Choosing operators to bound an observable: one Ga≡N bond and one unpaired electron of GaN⁻ at 1.46 Å

GaN⁻, with its nuclei 1.46 Å apart along z. We keep 7 electrons in 7 atom-centred combinations of ROHF/def2-SVP orbitals of the doublet, and freeze the other 32. They are 1 = sp(Ga→N), 2 = s(N), 3 = px(Ga), 4 = px(N), 5 = py(Ga), 6 = py(N), 7 = pz(N).

Let a_p and b_p remove an up and a down electron from orbital p, and E_pq = a_p†a_q + b_p†b_q. Then H = Σ h_pq E_pq + ½ Σ (pq|rs) (E_pq E_rs − δ_qr E_ps) is defined by these rounded integrals, with h_pq = h_qp and (pq|rs) = (qp|rs) = (rs|pq). Any others are set to zero. That can drop small repulsion integrals, apart from their mean field, which we add to h. With that and the rounding, this H is only a model of the active space. Energies are in millihartree.
h11 = −1843, h22 = −3927, h33 = −1568, h44 = −3435, h55 = −1568, h66 = −3435, h77 = −3254, h12 = −599, h17 = −3, h27 = 105, h34 = −92, h56 = −92
(11|11) = 318, (11|22) = 351, (11|33) = 290, (11|44) = 332, (11|55) = 290, (11|66) = 332, (11|77) = 314, (22|22) = 774, (22|33) = 282, (22|44) = 696, (22|55) = 282, (22|66) = 696, (22|77) = 636, (33|33) = 319, (33|44) = 273, (33|55) = 282, (33|66) = 264, (33|77) = 256, (44|44) = 700, (44|55) = 264, (44|66) = 629, (44|77) = 589, (55|55) = 319, (55|66) = 273, (55|77) = 256, (66|66) = 700, (66|77) = 589, (77|77) = 621
(12|12) = 11, (13|13) = 33, (14|14) = 15, (15|15) = 33, (16|16) = 15, (17|17) = 19, (23|23) = 2, (24|24) = 133, (25|25) = 2, (26|26) = 133, (27|27) = 110, (34|34) = 7, (35|35) = 18, (37|37) = 4, (46|46) = 36, (47|47) = 35, (56|56) = 7, (57|57) = 4, (67|67) = 35
(11|12) = 15, (11|17) = −21, (11|27) = −37, (11|34) = 8, (11|56) = 8, (22|12) = 43, (22|17) = 11, (22|27) = −73, (22|34) = −10, (22|56) = −10, (33|12) = 4, (33|17) = −21, (33|27) = −27, (33|34) = 2, (44|12) = 42, (44|17) = 21, (44|27) = −20, (44|34) = −9, (44|56) = −8, (55|12) = 4, (55|17) = −21, (55|27) = −27, (55|56) = 2, (66|12) = 42, (66|17) = 21, (66|27) = −20, (66|34) = −8, (66|56) = −9, (77|12) = 39, (77|17) = 28, (77|27) = 7, (77|34) = −10, (77|56) = −10
(12|34) = 3, (12|56) = 3, (13|14) = 16, (13|23) = −4, (13|24) = 23, (14|24) = 25, (14|47) = 5, (15|16) = 16, (15|25) = −4, (15|26) = 23, (16|26) = 25, (16|67) = 5, (17|27) = 25, (17|34) = −2, (17|56) = −2, (23|24) = −8, (23|47) = −3, (24|37) = −5, (24|47) = 14, (25|26) = −8, (25|67) = −3, (26|57) = −5, (26|67) = 14, (27|34) = −5, (27|56) = −5, (34|56) = 4, (35|46) = 4, (37|47) = −2, (57|67) = −2

E₀ is the lowest energy of this finite-basis H for 7 electrons with total spin 1/2. ⟨H⟩ is linear in the moments γ_pq = ⟨E_pq⟩ and Γ(pq|rs) = ⟨E_pq E_rs⟩ − δ_qr γ_ps, the spin-free one- and two-electron reduced density matrices (RDMs). As H is real, we can take the state to be real, with γ_pq = γ_qp and Γ(pq|rs) = Γ(rs|pq) = Γ(qp|sr). Minimizing ⟨H⟩ over all values of the moments that meet a chosen set of necessary conditions is a semidefinite program, and gives a lower bound (the variational 2-RDM method, or bootstrap).

Our operators are the excitations E_pq, the triplet excitations M_pq = √6 b_p†a_q, the singlet pairs S_pq = b_q a_p + b_p a_q, the triplet pairs T_pq = √6 a_q a_p, the hole pairs S† and T†, and c_p = √2 a_p and c†. The square roots only clear fractions. Averaging a state over all directions of its spin leaves γ and Γ unchanged, so we always do so, for trial states too. Then γ and Γ determine the averages of our operators' products. Normal ordering gives
⟨E_pq†E_rs⟩ = δ_pr γ_qs + Γ(qp|rs)
⟨M_pq†M_rs⟩ = 3δ_pr γ_qs − Γ(qp|rs) − 2Γ(qs|rp)
⟨S_pq†S_rs⟩ = Γ(pr|qs) + Γ(ps|qr)
⟨T_pq†T_rs⟩ = Γ(pr|qs) − Γ(ps|qr)
For holes, add 2δ_pq w_rs + 2δ_rs w_pq − δ_ps w_rq − δ_rq w_ps to each Γ(pq|rs), where w = δ − γ.

The N-representability conditions that we impose are:
- Sum rules, two for the number of electrons and one for the total spin: Σ γ_pp = 7, Σ_r Γ(pq|rr) = 6γ_pq and Σ Γ(pq|qp) = −12.
- Box bounds: 0 ≤ γ_pp ≤ 2, 0 ≤ Γ(pp|qq) ≤ 4, and any other γ is within ±1 and Γ within ±2.
- ⟨A†A⟩ ≥ 0 for each single operator A above.
- The square O†O has ⟨O†O⟩ ≥ 0 for every real combination O of the operators in a chosen basis, so that their moment matrix ⟨A†B⟩ is positive semidefinite. It has a block for each type of operator, and the constant 1 counts as type E. Complete blocks give the P (S, T), Q (S†, T†) and G (E, M) conditions.

This H is small enough to diagonalize, so we do that first. To make a trial state, we take the main kets of the exact lowest state, and optimize and round their amplitudes. This trial state, which we don't normalize, gives an upper bound. In its kets, pq creates the singlet pair a_p†b_q† + a_q†b_p†, pp creates a_p†b_p†, and a lone p creates a_p†.
ψ = 50|22 34 66 7⟩ + 50|22 44 56 7⟩ + 48|22 44 66 7⟩ + 35|12 44 66 7⟩ + 31|12 34 66 7⟩ + 31|12 44 56 7⟩ + 27|22 34 56 7⟩ + 22|22 33 66 7⟩ + 22|22 44 55 7⟩ + 21|11 44 66 7⟩ + 15|11 34 66 7⟩ + 15|11 44 56 7⟩ − 15|22 44 66 1⟩ + 13|12 34 56 7⟩ + 11|12 33 66 7⟩ + 11|12 44 55 7⟩ − 10|22 34 66 1⟩ − 10|22 44 56 1⟩ + 8|11 44 66 2⟩ + 8|22 33 56 7⟩ + 8|22 34 55 7⟩ + 6|22 44 67 5⟩ + 6|22 47 66 3⟩ + 5|11 34 56 7⟩ + 4|11 33 66 7⟩ + 4|11 34 66 2⟩ + 4|11 44 55 7⟩ + 4|11 44 56 2⟩ + 4|12 44 67 5⟩ + 4|12 47 66 3⟩ + 3|12 33 56 7⟩ + 3|12 34 55 7⟩ − 3|22 34 56 1⟩ + 3|22 36 57 4⟩ + 3|22 37 45 6⟩ − 2|11 22 44 7⟩ − 2|11 22 66 7⟩ + 2|11 44 67 5⟩ + 2|11 47 66 3⟩ + 2|12 36 57 4⟩ + 2|12 37 45 6⟩ + 2|13 24 66 7⟩ + 2|15 26 44 7⟩ − 2|22 33 66 1⟩ − 2|22 44 55 1⟩ − 2|33 66 77 2⟩ − 2|34 56 77 2⟩ − 2|34 66 77 2⟩ − 2|44 55 77 2⟩ − 2|44 56 77 2⟩ + |11 33 56 7⟩ + |11 34 55 7⟩ + |11 34 56 2⟩ + |11 36 57 4⟩ − |13 26 45 7⟩ − |15 24 36 7⟩
Its energy is U ≈ −12887.496, and its correlation energy, counted from the determinant of its most occupied natural orbitals, is 62. The orbitals hold 0.51, 1.52, 0.53, 1.47, 0.53, 1.47 and 0.97 electrons. By the gap we mean U minus the lower bound, and by a gain or loss a rise or fall of the lower bound. We also solve with complete blocks beforehand, and use that bound and E₀ to judge our progress and decide when to stop.

We want to bound X = γ33 in the lowest state with this number and spin. It is the number of electrons in orbital 3, and is 0.53 in ψ. That lowest state has ⟨H⟩ ≤ U, so we add that to the conditions, and find the least and the greatest X that they allow. We start from 126 operators, add 8 by a greedy search for the energy's bound, and drop 28 that add little to it. That gives this basis:
Block E: 1, E11, E33, E43, E44, E55, E71
Block M: all but M53 and M54
Block S: all but S25, S36, S45, S47 and S57
Block S†: all but S33†, S35†, S36†, S45†, S46†, S55† and S57†
Block T†: T13†, T15†, T16†, T23†, T25†, T37†, T47†, T57†

We first find the interval that complete blocks allow, so that we can stop if ours gets nearly as narrow. At each step we look for single operators or groups of up to three that would rule out the solution at either end, and shortlist them by cheap estimates that use ψ. We try each candidate by solving for both ends again, and keep the one that narrows the interval most per operator. Those that we show or work through are picked afterwards: the winner, the best for each end and for the energy, and a sample that favours the better ones. We give each with the lowest eigenvalue that its block would have at each end's solution, and with what it would gain for the energy's own lower bound. The ends are rounded outwards, and their rises and falls follow from the rounded ends. Choices are made before rounding, and ties or very near ties are broken arbitrarily. Gains, losses and computed bounds follow from the rounded gaps, so a very small gain or loss shows as zero. Moments, matrix entries, weights and other diagnostics are each rounded from unrounded values, so they can disagree in the last digits, or show as zero when small. Numbers are computed in floating point unless they are called proved. Proved bounds are also rounded outwards, and the proof rounds U up. By the minimizer we mean the optimal moments, taken near their analytic centre if they aren't unique.

Step 1. Now 0.027 ≤ X ≤ 1.159, and the gap is 87.8. We try 26 candidates, and show 8.
The solution with the greatest X has Γ(44|44) = 0.19 (1.00 in ψ) and γ44 = 0.84 (1.47 in ψ). For A = E44, B = E55, C = E65 and D = E11,
⟨A†A⟩ = γ44 + Γ(44|44) = 1.03
⟨A†B⟩ = Γ(44|55) = 0.418, ⟨B†B⟩ = γ55 + Γ(55|55) = 0.37
⟨A†C⟩ = Γ(44|56) = 0.709, ⟨B†C⟩ = Γ(55|56) = 0.08, ⟨C†C⟩ = γ55 + Γ(56|65) = 0.65
⟨A†D⟩ = Γ(11|44) = 0.54, ⟨B†D⟩ = Γ(11|55) = 0.06, ⟨C†D⟩ = Γ(11|56) = 0.22, ⟨D†D⟩ = γ11 + Γ(11|11) = 0.57
So O = A − 0.7B − 0.7C − 0.5D has ⟨O†O⟩ = −0.17, against 0.27 in ψ.
add | eigenvalue at the least X | at the greatest | rise of the least X | fall of the greatest | gain for the energy
E12 | −0.082 | −0.042 | 0.023 | 0.038 | 9.2
E22 | −0.014 | −0.0036 | 0.002 | 0.005 | 0.7
E34 | −0.012 | −0.11 | 0.002 | 0.069 | 13.4
E56 | −0.10 | −0.032 | 0.010 | 0.026 | 5.3
E65 | −0.22 | −0.13 | 0.037 | 0.035 | 13.3
S36 | −0.067 | −0.014 | 0.001 | 0.003 | 0.0
S45 | −0.087 | −0.0094 | 0.002 | 0.001 | 0.2
T35, T36, T45 | −0.27 | −0.013 | 0.004 | 0.000 | 2.4
We keep E65, which moves an electron from py(Ga) to py(N).

Step 2. Now 0.064 ≤ X ≤ 1.124, and the gap is 74.5. We try 25 candidates, and show 8.
The solution with the greatest X has γ55 = 0.32 (0.53 in ψ) and Γ(44|56) = 0.59 (1.24 in ψ; coefficient −16 in ⟨H⟩, counting every term with this moment). For A = E55, B = E11, C = E44 and D = E56,
⟨A†A⟩ = γ55 + Γ(55|55) = 0.3578
⟨A†B⟩ = Γ(11|55) = 0.0837, ⟨B†B⟩ = γ11 + Γ(11|11) = 0.575
⟨A†C⟩ = Γ(44|55) = 0.3765, ⟨B†C⟩ = Γ(11|44) = 0.577, ⟨C†C⟩ = γ44 + Γ(44|44) = 1.068
⟨A†D⟩ = γ56 + Γ(55|56) = 0.7385, ⟨B†D⟩ = Γ(11|56) = 0.266, ⟨C†D⟩ = Γ(44|56) = 0.589, ⟨D†D⟩ = γ66 + Γ(56|65) = 1.771
So O = A + 0.4B − 0.4C − 0.35D has ⟨O†O⟩ = −0.0078, against 0.12 in ψ.
add | at the least | at the greatest | rise | fall | energy
E21 | −0.053 | −0.069 | 0.019 | 0.023 | 6.9
E34 | −0.017 | −0.11 | 0.004 | 0.062 | 12.0
E56 | −0.049 | −0.040 | 0.034 | 0.029 | 10.9
E56, E66 | −0.093 | −0.16 | 0.040 | 0.066 | 17.9
E66 | −0.037 | −0.14 | 0.003 | 0.021 | 4.3
M53 | −0.053 | −0.10 | 0.003 | 0.004 | 1.2
S55† | −0.050 | −0.0076 | 0.001 | 0.000 | 0.1
S57† | −0.0074 | −0.060 | 0.001 | 0.002 | 0.4
We keep E34, which moves an electron from px(N) to px(Ga).

Step 3. Now 0.068 ≤ X ≤ 1.062, and the gap is 62.5. We try 26 candidates, and show 10.
The solution with the greatest X has Γ(33|66) = 1.88 (0.86 in ψ). For A = E66, B = E65, C = E33 and D = E11,
⟨A†A⟩ = γ66 + Γ(66|66) = 2.63
⟨A†B⟩ = γ56 + Γ(56|66) = 1.26, ⟨B†B⟩ = γ55 + Γ(56|65) = 0.65
⟨A†C⟩ = Γ(33|66) = 1.88, ⟨B†C⟩ = Γ(33|56) = 0.71, ⟨C†C⟩ = γ33 + Γ(33|33) = 1.49
⟨A†D⟩ = Γ(11|66) = 0.84, ⟨B†D⟩ = Γ(11|56) = 0.27, ⟨C†D⟩ = Γ(11|33) = 0.41, ⟨D†D⟩ = γ11 + Γ(11|11) = 0.59
So O = A − 0.9B − 0.7C − 0.5D has ⟨O†O⟩ = −0.28, against 0.10 in ψ.
add | at the least | at the greatest | rise | fall | energy
E12 | −0.040 | −0.036 | 0.028 | 0.027 | 7.4
E13, E73, E74 | −0.033 | −0.18 | 0.001 | 0.012 | 1.1
E17 | −0.0029 | −0.037 | 0.001 | 0.018 | 4.9
E56 | −0.048 | −0.025 | 0.033 | 0.014 | 5.7
E66 | −0.038 | −0.17 | 0.003 | 0.028 | 5.0
E77 | −0.0082 | −0.10 | 0.000 | 0.013 | 1.8
M53 | −0.050 | −0.15 | 0.002 | 0.007 | 1.4
S36 | −0.032 | −0.011 | 0.002 | 0.001 | 0.3
S45 | −0.036 | −0.032 | 0.001 | 0.003 | 0.0
S57 | −0.026 | −0.038 | 0.003 | 0.002 | 0.3
We keep E12, which moves an electron from s(N) to sp(Ga→N).

Step 4. Now 0.096 ≤ X ≤ 1.035, and the gap is 55.1. We try 23 candidates, and show 10.
The solution with the greatest X has γ33 = 1.03 (0.53 in ψ). For A = T23†, B = T24† and C = T13†,
⟨A†A⟩ = 6 − 3γ22 − 3γ33 + Γ(22|33) − Γ(23|32) = 0.735
⟨A†B⟩ = −3γ34 + Γ(22|34) − Γ(23|42) = −0.605, ⟨B†B⟩ = 6 − 3γ22 − 3γ44 + Γ(22|44) − Γ(24|42) = 0.56
⟨A†C⟩ = −3γ12 + Γ(12|33) − Γ(13|32) = −1.225, ⟨B†C⟩ = Γ(12|34) − Γ(14|32) = 0.85, ⟨C†C⟩ = 6 − 3γ11 − 3γ33 + Γ(11|33) − Γ(13|31) = 2.08
So O = A + 0.5B + 0.4C has ⟨O†O⟩ = −0.037, against 0.011 in ψ.
add | at the least | at the greatest | rise | fall | energy
E14, E73, E74 | −0.057 | −0.18 | 0.002 | 0.015 | 2.4
E21 | −0.057 | −0.066 | 0.029 | 0.022 | 5.4
E21, E56, E66 | −0.11 | −0.21 | 0.060 | 0.073 | 15.8
E22 | −0.014 | −0.0087 | 0.002 | 0.006 | 0.5
E27 | −0.0094 | −0.060 | 0.001 | 0.007 | 2.1
E66 | −0.039 | −0.17 | 0.004 | 0.027 | 4.8
T34, T56 | −0.063 | −0.16 | 0.000 | 0.002 | 0.2
T35, T36 | −0.12 | −0.0089 | 0.007 | 0.001 | 1.1
T24† | −0.042 | −0.032 | 0.000 | 0.002 | 0.4
T67† | −0.11 | −0.062 | 0.001 | 0.001 | 1.1
We keep E21, which moves an electron from sp(Ga→N) to s(N).

Step 5. Now 0.125 ≤ X ≤ 1.013, and the gap is 49.7. We try 24 candidates, and show 8.
The solution with the greatest X has Γ(27|72) = −1.03 (−0.74 in ψ; coefficient 110 in ⟨H⟩) and Γ(17|72) = −0.34 (−0.41 in ψ; coefficient 50 in ⟨H⟩). For A = E71, B = E72, C = E55 and D = E44,
⟨A†A⟩ = γ11 + Γ(17|71) = 0.41
⟨A†B⟩ = γ12 + Γ(17|72) = 0.460, ⟨B†B⟩ = γ22 + Γ(27|72) = 0.50
⟨A†C⟩ = Γ(17|55) = 0.05, ⟨B†C⟩ = Γ(27|55) = 0.01, ⟨C†C⟩ = γ55 + Γ(55|55) = 0.40
⟨A†D⟩ = Γ(17|44) = −0.16, ⟨B†D⟩ = Γ(27|44) = 0.21, ⟨C†D⟩ = Γ(44|55) = 0.47, ⟨D†D⟩ = γ44 + Γ(44|44) = 1.31
So O = A − 0.9B − 0.5C + 0.4D has ⟨O†O⟩ = −0.21, against 0.17 in ψ.
add | at the least | at the greatest | rise | fall | energy
E17 | −0.013 | −0.041 | 0.003 | 0.017 | 4.3
E27 | −0.028 | −0.10 | 0.007 | 0.015 | 5.1
E56 | −0.030 | −0.016 | 0.019 | 0.007 | 3.1
E66 | −0.029 | −0.18 | 0.002 | 0.029 | 4.0
E72 | −0.053 | −0.12 | 0.009 | 0.024 | 7.3
E77 | −0.0050 | −0.11 | 0.001 | 0.021 | 2.7
M53 | −0.032 | −0.13 | 0.001 | 0.006 | 1.1
T35, T36 | −0.10 | 0.0004 | 0.006 | 0.000 | 0.6
We keep E72, which moves an electron from s(N) to pz(N).

Step 6. Now 0.134 ≤ X ≤ 0.989, and the gap is 42.4. We try 23 candidates, and show 7.
The solution with the greatest X has Γ(36|45) = 0.12 (0.00 in ψ; coefficient 0 in ⟨H⟩), Γ(34|43) = 0.66 (0.45 in ψ; coefficient 7 in ⟨H⟩), Γ(55|66) = 0.32 (0.47 in ψ), Γ(33|44) = 0.66, Γ(35|46) = −0.04 and Γ(56|65) = 0.32. For O = T34 + T56,
⟨O†O⟩ = [Γ(33|44) − Γ(34|43)] + [Γ(55|66) − Γ(56|65)] + 2[Γ(35|46) − Γ(36|45)] = 0.00 + 0.00 − 0.32 = −0.32, against 0.029 in ψ.
add | at the least | at the greatest | rise | fall | energy
E56 | −0.039 | −0.024 | 0.022 | 0.013 | 3.9
E66 | −0.030 | −0.21 | 0.005 | 0.038 | 3.4
S36 | −0.027 | −0.019 | 0.003 | 0.003 | 0.3
T12, T17 | −0.065 | −0.051 | 0.017 | 0.011 | 1.7
T34, T56 | −0.075 | −0.17 | 0.001 | 0.002 | 0.2
T35, T36 | −0.10 | 0.0001 | 0.007 | 0.000 | 0.6
T14† | −0.027 | −0.051 | 0.001 | 0.005 | 0.1
We keep E66, which counts the electrons in py(N).

Step 7. Now 0.139 ≤ X ≤ 0.951, and the gap is 39.0. We try 22 candidates, and show 7.
The solution with the greatest X has γ66 = 1.58 (1.47 in ψ) and γ77 = 1.03 (0.97 in ψ). For A = T67† and B = T57†,
⟨A†A⟩ = 6 − 3γ66 − 3γ77 + Γ(66|77) − Γ(67|76) = 0.63
⟨A†B⟩ = −3γ56 + Γ(56|77) − Γ(57|76) = −1.29, ⟨B†B⟩ = 6 − 3γ55 − 3γ77 + Γ(55|77) − Γ(57|75) = 2.30
So O = A + 0.5B has ⟨O†O⟩ = −0.085, against 0.14 in ψ.
add | at the least | at the greatest | rise | fall | energy
E22 | −0.0091 | −0.016 | 0.004 | 0.003 | 0.7
E56 | −0.043 | −0.048 | 0.031 | 0.023 | 6.5
E77 | −0.012 | −0.010 | 0.004 | 0.003 | 0.7
S36 | −0.020 | −0.027 | 0.002 | 0.005 | 0.6
S57 | −0.0031 | −0.043 | 0.000 | 0.003 | 0.4
T35, T36, T45 | −0.093 | −0.12 | 0.009 | 0.010 | 2.1
T67† | −0.029 | −0.075 | 0.001 | 0.001 | 0.5
We keep E56, which moves an electron from py(N) to py(Ga).

Step 8. Now 0.170 ≤ X ≤ 0.928, and the gap is 32.5. We try 24 candidates, and show 6.
The solution with the least X has Γ(44|66) = 1.46 (2.08 in ψ). For A = S46† and B = S45†,
⟨A†A⟩ = 2 − γ44 − γ66 + Γ(44|66) + Γ(46|64) = 0
⟨A†B⟩ = −γ56 + Γ(44|56) + Γ(45|64) = −0.29, ⟨B†B⟩ = 2 − γ44 − γ55 + Γ(44|55) + Γ(45|54) = 0.77
So O = A + 0.3B has ⟨O†O⟩ = −0.10, against 0.011 in ψ.
add | at the least | at the greatest | rise | fall | energy
E17 | −0.022 | −0.022 | 0.011 | 0.011 | 2.3
E27 | −0.029 | −0.014 | 0.012 | 0.004 | 1.3
E42, E73, E74 | −0.069 | −0.13 | 0.003 | 0.004 | 0.1
S45 | −0.034 | −0.016 | 0.002 | 0.001 | 0.1
S45†, S46† | −0.10 | −0.054 | 0.006 | 0.004 | 0.8
T26† | −0.017 | −0.0053 | 0.003 | 0.000 | 0.2
We keep E17, which moves an electron from pz(N) to sp(Ga→N).

Step 9. Now 0.181 ≤ X ≤ 0.917, and the gap is 30.2. We try 23 candidates, and show 6.
The solution with the greatest X has Γ(44|77) = 1.09 (1.43 in ψ), Γ(34|77) = 0.90 (0.79 in ψ; coefficient −20 in ⟨H⟩), Γ(33|77) = 0.96, Γ(37|73) = −0.15, Γ(37|74) = −0.32 and Γ(47|74) = −0.88. For O = S47 − 0.6 S37,
⟨O†O⟩ = [Γ(44|77) + Γ(47|74)] + 0.36[Γ(33|77) + Γ(37|73)] − 1.2[Γ(34|77) + Γ(37|74)] = 0.210 + 0.292 − 0.696 = −0.194, against 0.23 in ψ.
add | at the least | at the greatest | rise | fall | energy
E22 | −0.0087 | −0.015 | 0.005 | 0.004 | 0.6
E27 | −0.014 | −0.012 | 0.005 | 0.004 | 0.3
S47 | −0.024 | −0.14 | 0.004 | 0.008 | 0.1
S57† | −0.018 | −0.045 | 0.001 | 0.004 | 0.6
T24† | −0.033 | 0 | 0.000 | 0.000 | 0.0
T26† | −0.018 | −0.0063 | 0.003 | 0.000 | 0.2
We keep S47, which takes a singlet pair from px(N) and pz(N).

Step 10. Now 0.185 ≤ X ≤ 0.909, and the gap is 30.1. We try 22 candidates, and show 9.
The solution with the least X has Γ(33|66) = 0.30 (0.86 in ψ) and Γ(36|63) = −0.14 (−0.40 in ψ; coefficient 0 in ⟨H⟩). For A = T35, B = T36 and C = T46,
⟨A†A⟩ = Γ(33|55) − Γ(35|53) = 0.11
⟨A†B⟩ = Γ(33|56) − Γ(35|63) = 0.268, ⟨B†B⟩ = Γ(33|66) − Γ(36|63) = 0.44
⟨A†C⟩ = Γ(34|56) − Γ(36|54) = 0.34, ⟨B†C⟩ = Γ(34|66) − Γ(36|64) = 0.95, ⟨C†C⟩ = Γ(44|66) − Γ(46|64) = 2.53
So O = A − 0.9B + 0.2C has ⟨O†O⟩ = −0.12, against 0.036 in ψ.
add | at the least | at the greatest | rise | fall | energy
E77 | −0.013 | −0.022 | 0.005 | 0.006 | 0.6
E22 | −0.0083 | −0.017 | 0.005 | 0.006 | 0.6
E53, E64 | −0.043 | −0.087 | 0.001 | 0.006 | 0.6
S25 | −0.011 | −0.021 | 0.001 | 0.002 | 0.4
S57 | −0.0017 | −0.0041 | 0.001 | 0.000 | 0.1
S33† | −0.037 | −0.026 | 0.002 | 0.001 | 0.1
S57† | −0.026 | −0.060 | 0.001 | 0.005 | 0.7
T27, T34 | −0.030 | −0.0040 | 0.005 | 0.000 | 0.1
T35, T36, T46 | −0.065 | 0.0033 | 0.002 | 0.000 | 0.1
We keep E77, which counts the electrons in pz(N).

Step 11. Now 0.190 ≤ X ≤ 0.903, and the gap is 29.49. We try 21 candidates, and show 6.
The solution with the greatest X has γ55 = 0.39 (0.53 in ψ), Γ(35|53) = −0.23 (−0.12 in ψ; coefficient 18 in ⟨H⟩), γ66 = 1.54, Γ(35|64) = −0.39 and Γ(46|64) = −0.97. For O = E35 + 0.6 E46,
⟨O†O⟩ = [γ55 + Γ(35|53)] + 0.36[γ66 + Γ(46|64)] + 1.2Γ(35|64) = 0.160 + 0.205 − 0.468 = −0.103, against 0.066 in ψ.
add | at the least | at the greatest | rise | fall | energy
E27 | −0.012 | −0.0051 | 0.004 | 0.005 | 0.55
E35, E46 | 0 | −0.075 | 0.000 | 0.007 | 0.53
M53 | −0.012 | −0.12 | 0.000 | 0.002 | 0.21
S33† | −0.036 | −0.0053 | 0.003 | 0.000 | 0.09
S57† | −0.028 | −0.072 | 0.000 | 0.006 | 0.89
T14† | −0.0080 | −0.0039 | 0.000 | 0.000 | 0.02
We keep E27, which moves an electron from pz(N) to s(N).

Step 12. Now 0.194 ≤ X ≤ 0.898, and the gap is 28.94. We try 19 candidates, and show 6.
The solution with the greatest X has Γ(67|76) = −0.96 (−0.79 in ψ; coefficient 35 in ⟨H⟩) and γ77 = 1.06 (0.97 in ψ). For A = S67† and B = S57†,
⟨A†A⟩ = 2 − γ66 − γ77 + Γ(66|77) + Γ(67|76) = 0.01
⟨A†B⟩ = −γ56 + Γ(56|77) + Γ(57|76) = −0.29, ⟨B†B⟩ = 2 − γ55 − γ77 + Γ(55|77) + Γ(57|75) = 0.89
So O = A + 0.3B has ⟨O†O⟩ = −0.084, against 0.042 in ψ.
add | at the least | at the greatest | rise | fall | energy
S36 | −0.029 | −0.030 | 0.002 | 0.005 | 0.26
S45 | −0.035 | −0.024 | 0.005 | 0.002 | 0.12
S36†, S46† | −0.030 | −0.075 | 0.002 | 0.008 | 0.60
S57† | −0.018 | −0.072 | 0.001 | 0.007 | 0.73
T34, T56 | −0.12 | −0.14 | 0.002 | 0.001 | 0.17
T35, T36, T46 | −0.061 | −0.0013 | 0.004 | 0.000 | 0.18
We keep S57†, which puts a singlet pair into py(Ga) and pz(N).

Step 13. Now 0.195 ≤ X ≤ 0.891, and the gap is 28.21. We try 18 candidates, and show 6.
The solution with the greatest X has Γ(33|66) = 1.46 (0.86 in ψ) and γ44 = 1.10 (1.47 in ψ). For A = M63, B = M64 and C = M54,
⟨A†A⟩ = 3γ33 − 2Γ(33|66) − Γ(36|63) = 0.345
⟨A†B⟩ = 3γ34 − 2Γ(34|66) − Γ(36|64) = 0.603, ⟨B†B⟩ = 3γ44 − 2Γ(44|66) − Γ(46|64) = 1.084
⟨A†C⟩ = −2Γ(34|56) − Γ(36|54) = −0.580, ⟨B†C⟩ = −2Γ(44|56) − Γ(45|64) = −1.302, ⟨C†C⟩ = 3γ44 − 2Γ(44|55) − Γ(45|54) = 2.44
So O = A − 0.7B − 0.15C has ⟨O†O⟩ = −0.013, against 0.022 in ψ.
add | at the least | at the greatest | rise | fall | energy
E35, E46 | 0 | −0.063 | 0.000 | 0.005 | 0.51
M54 | −0.10 | −0.074 | 0.003 | 0.001 | 0.33
S45 | −0.038 | −0.026 | 0.005 | 0.001 | 0.33
S36†, S46† | −0.032 | −0.078 | 0.002 | 0.008 | 1.09
T34, T56 | −0.12 | −0.12 | 0.001 | 0.000 | 0.11
T67† | −0.029 | 0.0007 | 0.000 | 0.000 | 0.44
We keep S45, which takes a singlet pair from px(N) and py(Ga).

Step 14. Now 0.200 ≤ X ≤ 0.890, and the gap is 27.88. We try 19 candidates, and show 7.
The solution with the greatest X has Γ(57|76) = −0.205 (−0.35 in ψ; coefficient −4 in ⟨H⟩), γ55 = 0.39 (0.53 in ψ), Γ(67|76) = −0.93 (−0.79 in ψ; coefficient 35 in ⟨H⟩), γ56 = 0.699, γ66 = 1.52 and Γ(57|75) = −0.09. For O = E75 − 0.7 E76,
⟨O†O⟩ = [γ55 + Γ(57|75)] + 0.49[γ66 + Γ(67|76)] − 1.4[γ56 + Γ(57|76)] = 0.300 + 0.289 − 0.692 = −0.103, against 0.049 in ψ.
add | at the least | at the greatest | rise | fall | energy
E75, E76 | −0.020 | −0.066 | 0.000 | 0.003 | 0.53
S36 | −0.015 | −0.023 | 0.002 | 0.003 | 0.40
S33† | −0.028 | −0.019 | 0.002 | 0.000 | 0.08
S45†, S46† | −0.11 | −0.060 | 0.012 | 0.007 | 1.31
S55† | −0.058 | −0.043 | 0.000 | 0.002 | 0.17
T34, T56 | −0.11 | −0.16 | 0.001 | 0.001 | 0.11
T35, T36 | −0.040 | 0.022 | 0.001 | 0.000 | 0.13
We keep S45† and S46†.

Step 15. Now 0.212 ≤ X ≤ 0.883, and the gap is 26.57. We try 19 candidates, and show 8.
The solution with the greatest X has Γ(57|76) = −0.210 (−0.35 in ψ; coefficient −4 in ⟨H⟩), Γ(67|76) = −0.927 (−0.79 in ψ; coefficient 35 in ⟨H⟩), Γ(55|77) = 0.438 (0.52 in ψ), Γ(56|77) = 0.709, Γ(57|75) = −0.080 and Γ(66|77) = 1.570. For O = S57 − 0.8 S67,
⟨O†O⟩ = [Γ(55|77) + Γ(57|75)] + 0.64[Γ(66|77) + Γ(67|76)] − 1.6[Γ(56|77) + Γ(57|76)] = 0.358 + 0.412 − 0.798 = −0.028, against 0.050 in ψ.
add | at the least | at the greatest | rise | fall | energy
E42, E73, E74 | −0.059 | −0.020 | 0.003 | 0.000 | 0.19
S36 | −0.019 | −0.019 | 0.002 | 0.002 | 0.50
S57 | −0.0062 | −0.025 | 0.000 | 0.001 | 0.36
S33† | −0.038 | −0.021 | 0.004 | 0.001 | 0.12
S35†, S36† | −0.0080 | −0.050 | 0.001 | 0.003 | 0.43
S55† | −0.077 | −0.042 | 0.000 | 0.003 | 0.12
T34, T56 | −0.059 | −0.15 | 0.000 | 0.001 | 0.07
T67† | −0.0035 | 0.0071 | 0.000 | 0.000 | 0.16
We keep S33†, which puts a singlet pair into px(Ga).

Step 16. Now 0.216 ≤ X ≤ 0.882, and the gap is 26.45. We try 20 candidates, and show 7.
The solution with the least X has Γ(33|66) = 0.34 (0.86 in ψ) and Γ(36|63) = −0.15 (−0.40 in ψ; coefficient 0 in ⟨H⟩). For A = T35, B = T36 and C = T46,
⟨A†A⟩ = Γ(33|55) − Γ(35|53) = 0.14
⟨A†B⟩ = Γ(33|56) − Γ(35|63) = 0.303, ⟨B†B⟩ = Γ(33|66) − Γ(36|63) = 0.49
⟨A†C⟩ = Γ(34|56) − Γ(36|54) = 0.40, ⟨B†C⟩ = Γ(34|66) − Γ(36|64) = 1.02, ⟨C†C⟩ = Γ(44|66) − Γ(46|64) = 2.66
So O = A − 0.9B + 0.2C has ⟨O†O⟩ = −0.11, against 0.036 in ψ.
add | at the least | at the greatest | rise | fall | energy
M53 | −0.019 | −0.084 | 0.001 | 0.002 | 0.12
S25 | −0.011 | −0.0076 | 0.001 | 0.001 | 0.13
S36 | −0.022 | −0.019 | 0.003 | 0.003 | 0.49
S55† | −0.057 | −0.045 | 0.001 | 0.003 | 0.14
T35, T36, T46 | −0.060 | −0.022 | 0.003 | 0.002 | 0.73
T24† | −0.019 | 0.029 | 0.001 | 0.000 | 0.00
T26† | −0.012 | 0.0052 | 0.001 | 0.000 | 0.19
We keep S36, which takes a singlet pair from px(Ga) and py(N).

Step 17. Now 0.219 ≤ X ≤ 0.879, and the gap is 25.96. We try 19 candidates, and show 6.
The solution with the greatest X has Γ(34|43) = 0.64 (0.45 in ψ; coefficient 7 in ⟨H⟩) and Γ(36|45) = 0.09 (0.00 in ψ; coefficient 0 in ⟨H⟩). For A = T34, B = T56 and C = T12,
⟨A†A⟩ = Γ(33|44) − Γ(34|43) = 0
⟨A†B⟩ = Γ(35|46) − Γ(36|45) = −0.16, ⟨B†B⟩ = Γ(55|66) − Γ(56|65) = 0
⟨A†C⟩ = Γ(13|24) − Γ(14|23) = −0.04, ⟨B†C⟩ = Γ(15|26) − Γ(16|25) = −0.05, ⟨C†C⟩ = Γ(11|22) − Γ(12|21) = 0.07
So O = A + B + 0.3C has ⟨O†O⟩ = −0.37, against 0.036 in ψ.
add | at the least | at the greatest | rise | fall | energy
E42, E73, E74 | −0.056 | −0.017 | 0.003 | 0.000 | 0.11
M54 | −0.029 | −0.043 | 0.001 | 0.000 | 0.09
S57 | −0.018 | −0.037 | 0.001 | 0.001 | 0.46
S55† | −0.044 | −0.049 | 0.001 | 0.002 | 0.12
T12, T34, T56 | −0.068 | −0.18 | 0.008 | 0.005 | 1.02
T34, T56 | −0.036 | −0.16 | 0.000 | 0.000 | 0.03
We keep T12, T34 and T56.

We have added 20 operators. We stop here to keep the program small. A greedy search for the energy's bound, in which we allow larger groups, would have added E12, E13, E15, E17, E21, E22, E23, E24, E26, E27, E34, E53, E56, E64, E65, E66, E72, M53, M54 and S57† instead.
basis | least X | greatest X | energy's gap
chosen for X | 0.22 | 0.88 | 24.94
chosen for the energy | 0.22 | 0.88 | 23.83
complete | 0.29 | 0.80 | 14.68

For a proof, we bound H + fX from below with our basis, where 1/|f| is about the multiplier of the energy condition at each end. The certificates, rounded to rational numbers and verified in exact arithmetic, prove that in every state with this number and spin:
⟨H⟩ + 150X ≥ −12853.5, so ⟨H⟩ ≤ −12887.4 gives X ≥ 0.22.
⟨H⟩ − 150X ≥ −13018.5, so ⟨H⟩ ≤ −12887.4 gives X ≤ 0.88.
So we have proved 0.22 ≤ X ≤ 0.88 in the lowest state of this H with this number and spin. The exact state from our earlier diagonalization has X ≈ 0.53.